Proving Temple's hypothesis for ¹A₁′, ³E₁′ and ¹E₁′ in He₆¹⁰⁺ (centred pentagon, R = 1.25 bohr)

Two electrons move in the continuum around fixed nuclei: He(2), He(3), He(4), He(5) and He(6) go round a regular pentagon, at a distance R from He(1) at its centre, where R = 1.25. In atomic units Ĥ = h₁ + h₂ + 1/r₁₂, with h = −∇²/2 − 2/r_He(1) − 2/r_He(2) − 2/r_He(3) − 2/r_He(4) − 2/r_He(5) − 2/r_He(6). Energies omit the nuclear repulsion, 5·4/1.25 + 5·4/1.4695 + 5·4/2.3776 ≈ 38.022. The point group is D5h, with He(1) at (0, 0, 0) and He(2) at (1.25, 0, 0) and the others placed by symmetry. In each of the sectors ¹A₁′ (totally symmetric), ³E₁′ (transforming like x) and ¹E₁′, the levels are E₀ ≤ E₁ ≤ …, with each multiplet counted once. How much repulsion must a bound on E₁ keep for Temple's inequality to bound E₀?

Bounds are rounded outwards (lower ones and ρ down, upper ones up). Gaps and widths come from the printed numbers, and the gaps are rounded up.

For a normalized ψ of K symmetrized correlated Gaussians, λ = ⟨Ĥ⟩ is an upper bound and r = (Ĥ − λ)ψ is the residual. If λ < ρ ≤ E₁, then (Ĥ − E₀)(Ĥ − ρ) ≥ 0, which gives Temple's E₀ ≥ λ − ‖r‖²/(ρ − λ). Even with half its kinetic energy, h is certified to stay above −13.2. So with T the electrons' kinetic energy and any s > 0, Ĥ + c ≥ (T + s)/2 for c = 26.4 + s/2. Dividing the product by Ĥ + c discounts the residual's short wavelengths, and gives the weighted bound E₀ ≥ λ − μ(ρ + c)/(ρ − λ) for a certified μ ≥ 2⟨r|(T + s)⁻¹|r⟩. Both norms are rounded up far enough to cover the rounding of λ.

The states of h below −3.54 are counted by the eigenvalues above 1 of its Birman–Schwinger kernel. Expanding that in 1710 Sturmians, with a bound on the rest, shows that eigenvalue number 24 is at most 0.978, so there are only 23: 4×a₁′ + 3×e₁′ + 3×e₂′ + 3×a₂″ + e₁″ + e₂″. Gaussian orbitals |i⟩ approximate those, and e₁″ + e₁′ + a₁′ + e₂′ more, marked °, allow for correlation. Bounds on their residuals prove h ≥ Σ eᵢ|i⟩⟨i| − 3.54(1 − P), where P projects on all 30. These are the main ones used below, with their radius about the centre of charge, their mean inverse distance from each kind of centre (which shows where they sit) and their e:

orbital | √⟨r²⟩ | ⟨1/r_He(1)⟩ | ⟨1/r_He(2)⟩ | e
1a₁′ | 0.813 | 2.00 | 0.83 | −10.073
1e₁′ | 1.23 | 0.95 | 0.91 | −8.291
2a₁′ | 1.30 | 1.48 | 0.86 | −7.226
1e₂′ | 1.39 | 0.79 | 0.95 | −7.034
3a₁′ | 1.6 | 0.77 | 0.58 | −4.973
2e₁′ | 1.8 | 0.85 | 0.65 | −4.803
4a₁′ | 2.3 | 0.76 | 0.53 | −4.123
5a₁′° | 1.6 | 1.67 | 0.73 | −2.750

Without repulsion a configuration has its bare energy, the sum of its e. A state with an electron outside P is only known to lie above −10.073 − 3.54 = −13.613, a ceiling on every bound from these orbitals. Bazley's projection restores part of the repulsion: by Cauchy–Schwarz, 1/r₁₂ is at least the operator that is (Q r₁₂ Q)⁻¹ on a set Q of configurations and 0 elsewhere, so that replacement lowers every level. A bound is set either by an eigenvalue of the matrix inside Q or by something left outside. Q starts from the lowest two configurations. Each later step adds the lowest one outside if that holds the bound down, and otherwise the one that gains most at that step. The first few give a certificate: with their bare energies D on a diagonal and a rounded matrix M ≥ Q r₁₂ Q, completing squares in D + M⁻¹ − x leaves as many negative ones as there are eigenvalues below x. That is done with the exact M⁻¹ and shown rounded, without terms under 0.0005, and rounding M and x can leave it a little below the table's row for the same configurations. The conclusions use each table's last row, and not these short certificates. Each table also shows how far below λ the two bounds on E₀ fall with that ρ, rounded up.

¹A₁′ has 5·6/2 (a₁′⊗a₁′) + 4·5/2 (e₁′⊗e₁′) + 4·5/2 (e₂′⊗e₂′) + 3·4/2 (a₂″⊗a₂″) + 2·3/2 (e₁″⊗e₁″) + 1·2/2 (e₂″⊗e₂″) = 45 configurations. With K = 64 (43 s), λ = −18.979937, ‖r‖² = 0.538, s = 5, c = 28.9 and μ = 0.000152.

added to Q | its bare energy | ρ set by | ρ | ρ − λ | Temple gap | weighted gap
nothing |  | 1a₁′ 2a₁′ | −17.299 | 1.680937 | 0.321 | 0.001050
(1a₁′)² | −10.073 − 10.073 = −20.146 | 1a₁′ 2a₁′ | −17.299 | 1.680937 | 0.321 | 0.001050
1a₁′ 2a₁′ | −10.073 − 7.226 = −17.299 | (1e₁′)² | −16.582 | 2.397937 | 0.225 | 0.000781
(1e₁′)² | −8.291 − 8.291 = −16.582 | Q's matrix | −16.463 | 2.516937 | 0.214 | 0.000752
1a₁′ 4a₁′ | −10.073 − 4.123 = −14.196 | Q's matrix | −16.435 | 2.544937 | 0.212 | 0.000745
(2a₁′)² | −7.226 − 7.226 = −14.452 | Q's matrix | −16.405 | 2.574937 | 0.209 | 0.000738
1a₁′ 5a₁′° | −10.073 − 2.750 = −12.823 | Q's matrix | −16.393 | 2.586937 | 0.208 | 0.000735
all 45 |  | Q's matrix | −16.347 | 2.632937 | 0.205 | 0.000725

Dropping the repulsion already gives ρ > λ. For the first three, with x = −16.464:

rows of M | rows of M⁻¹, to four decimals | diagonal of D + M⁻¹ − x
1.044  −0.346  0.258 | 1.0668  0.2414  −0.1172 | −2.6152
−0.346  1.340  −0.389 | 0.2414  0.8597  0.1759 | 0.0247
0.258  −0.389  1.547 | −0.1172  0.1759  0.7102 | 0.5922

The quadratic form is about −2.615(v₁ − 0.092v₂ + 0.045v₃)² + 0.597(v₃ + 0.276v₂)² + 0.0014v₂². Outside Q nothing is below 1a₁′ 3a₁′ at −15.046, so E₁ ≥ −16.464, against the table's −16.463.

³E₁′ has 5·4 (a₁′⊗e₁′) + 4·4 (e₁′⊗e₂′) + 4·3/2 (e₂′⊗e₂′) + 3·2 (a₂″⊗e₁″) + 2·1 (e₁″⊗e₂″) = 50 configurations. With K = 64 (45 s), λ = −17.64686, ‖r‖² = 0.742, s = 5, c = 28.9 and μ = 0.000359.

added to Q | its bare energy | ρ set by | ρ | ρ − λ | Temple gap | weighted gap
nothing |  | 1e₁′ 2a₁′ | −15.517 | 2.12986 | 0.349 | 0.00226
1a₁′ 1e₁′ | −10.073 − 8.291 = −18.364 | 1e₁′ 2a₁′ | −15.517 | 2.12986 | 0.349 | 0.00226
1e₁′ 2a₁′ | −8.291 − 7.226 = −15.517 | 1e₁′ 1e₂′ | −15.325 | 2.32186 | 0.320 | 0.00210
1e₁′ 1e₂′ | −8.291 − 7.034 = −15.325 | Q's matrix | −14.959 | 2.68786 | 0.277 | 0.00187
2a₁′ 2e₁′ | −7.226 − 4.803 = −12.029 | Q's matrix | −14.935 | 2.71186 | 0.274 | 0.00185
1e₂′ 2e₁′ | −7.034 − 4.803 = −11.837 | Q's matrix | −14.926 | 2.72086 | 0.273 | 0.00185
1e₁′ 4a₁′ | −8.291 − 4.123 = −12.414 | Q's matrix | −14.922 | 2.72486 | 0.273 | 0.00185
all 50 |  | Q's matrix | −14.905 | 2.74186 | 0.271 | 0.00184

Dropping the repulsion already gives ρ > λ. For the first three, with x = −14.959:

rows of M | rows of M⁻¹, to four decimals | diagonal of D + M⁻¹ − x
1.555  −0.363  0.227 | 0.6824  0.1236  −0.0718 | −2.7226
−0.363  1.865  −0.239 | 0.1236  0.5682  0.0617 | 0.0102
0.227  −0.239  1.745 | −0.0718  0.0617  0.5909 | 0.2249

The quadratic form is about −2.723(v₁ − 0.045v₂ + 0.026v₃)² + 0.227(v₃ + 0.258v₂)² + 0.0007v₂². Outside Q nothing is below 1a₁′ 2e₁′ at −14.876, so E₁ ≥ −14.959.

¹E₁′ has 5·4 (a₁′⊗e₁′) + 4·4 (e₁′⊗e₂′) + 4·5/2 (e₂′⊗e₂′) + 3·2 (a₂″⊗e₁″) + 2·1 (e₁″⊗e₂″) + 1·2/2 (e₂″⊗e₂″) = 55 configurations. With K = 64 (40 s), λ = −17.36778, ‖r‖² = 0.818, s = 5, c = 28.9 and μ = 0.000570.

added to Q | its bare energy | ρ set by | ρ | ρ − λ | Temple gap | weighted gap
nothing |  | 1e₁′ 2a₁′ | −15.517 | 1.85078 | 0.442 | 0.00413
1a₁′ 1e₁′ | −10.073 − 8.291 = −18.364 | 1e₁′ 2a₁′ | −15.517 | 1.85078 | 0.442 | 0.00413
1e₁′ 2a₁′ | −8.291 − 7.226 = −15.517 | 1e₁′ 1e₂′ | −15.325 | 2.04278 | 0.401 | 0.00379
1e₁′ 1e₂′ | −8.291 − 7.034 = −15.325 | Q's matrix | −14.888 | 2.47978 | 0.330 | 0.00323
1e₂′ 2e₁′ | −7.034 − 4.803 = −11.837 | 1a₁′ 2e₁′ | −14.876 | 2.49178 | 0.329 | 0.00321
1a₁′ 2e₁′ | −10.073 − 4.803 = −14.876 | Q's matrix | −14.875 | 2.49278 | 0.329 | 0.00321
1e₁′ 4a₁′ | −8.291 − 4.123 = −12.414 | Q's matrix | −14.871 | 2.49678 | 0.328 | 0.00321
all 55 |  | Q's matrix | −14.857 | 2.51078 | 0.326 | 0.00319

Dropping the repulsion already gives ρ > λ. For the first three, with x = −14.889:

rows of M | rows of M⁻¹, to four decimals | diagonal of D + M⁻¹ − x
1.190  −0.026  −0.293 | 0.8823  0.0563  0.1654 | −2.5927
−0.026  1.416  −0.343 | 0.0563  0.7465  0.1622 | 0.1185
−0.293  −0.343  1.680 | 0.1654  0.1622  0.6572 | 0.2212

The quadratic form is about −2.593(v₁ − 0.022v₂ − 0.064v₃)² + 0.232(v₃ + 0.716v₂)² + 0.0011v₂². Outside Q nothing is below 1a₁′ 2e₁′ at −14.876, so E₁ ≥ −14.889, against the table's −14.888.

Below, E₀ is enclosed by λ and the smallest gap. Separate Ritz calculations bound E₁ from above. The width of E₀'s enclosure is given relative to the ionization energy (the ion's ground energy, from a separate trial function, less this level's upper bound: −10.072 + 18.979 = 8.907 for ¹A₁′, −10.072 + 17.646 = 7.574 for ³E₁′, −10.072 + 17.367 = 7.295 for ¹E₁′).

sector | leading configurations of E₀ → E₁ (uncertified) | E₀ | width | E₁ | E₁ − E₀
¹A₁′ | (1a₁′)² (97%) → 1a₁′ 2a₁′ (85%) | [−18.980662, −18.979937] | 0.0081% | [−16.347, −16.216] | [2.632, 2.765]
³E₁′ | 1a₁′ 1e₁′ (99%) → 1e₁′ 2a₁′ (93%) | [−17.64870, −17.64686] | 0.024% | [−14.905, −14.877] | [2.741, 2.772]
¹E₁′ | 1a₁′ 1e₁′ (98%) → 1e₁′ 2a₁′ (63%) | [−17.37097, −17.36778] | 0.044% | [−14.857, −14.832] | [2.510, 2.539]

The second Ritz value of ψ's Gaussians, −16.201 in ¹A₁′, −14.837 in ³E₁′ and −14.664 in ¹E₁′, is above E₁ and would be a false ρ. The lowest triplet is ³E₁′, as the same methods give ³A₁′ ≥ −16.571, ³E₂′ ≥ −16.413, ³A₂′ ≥ −15.929 and at least −15.862 in every other sector.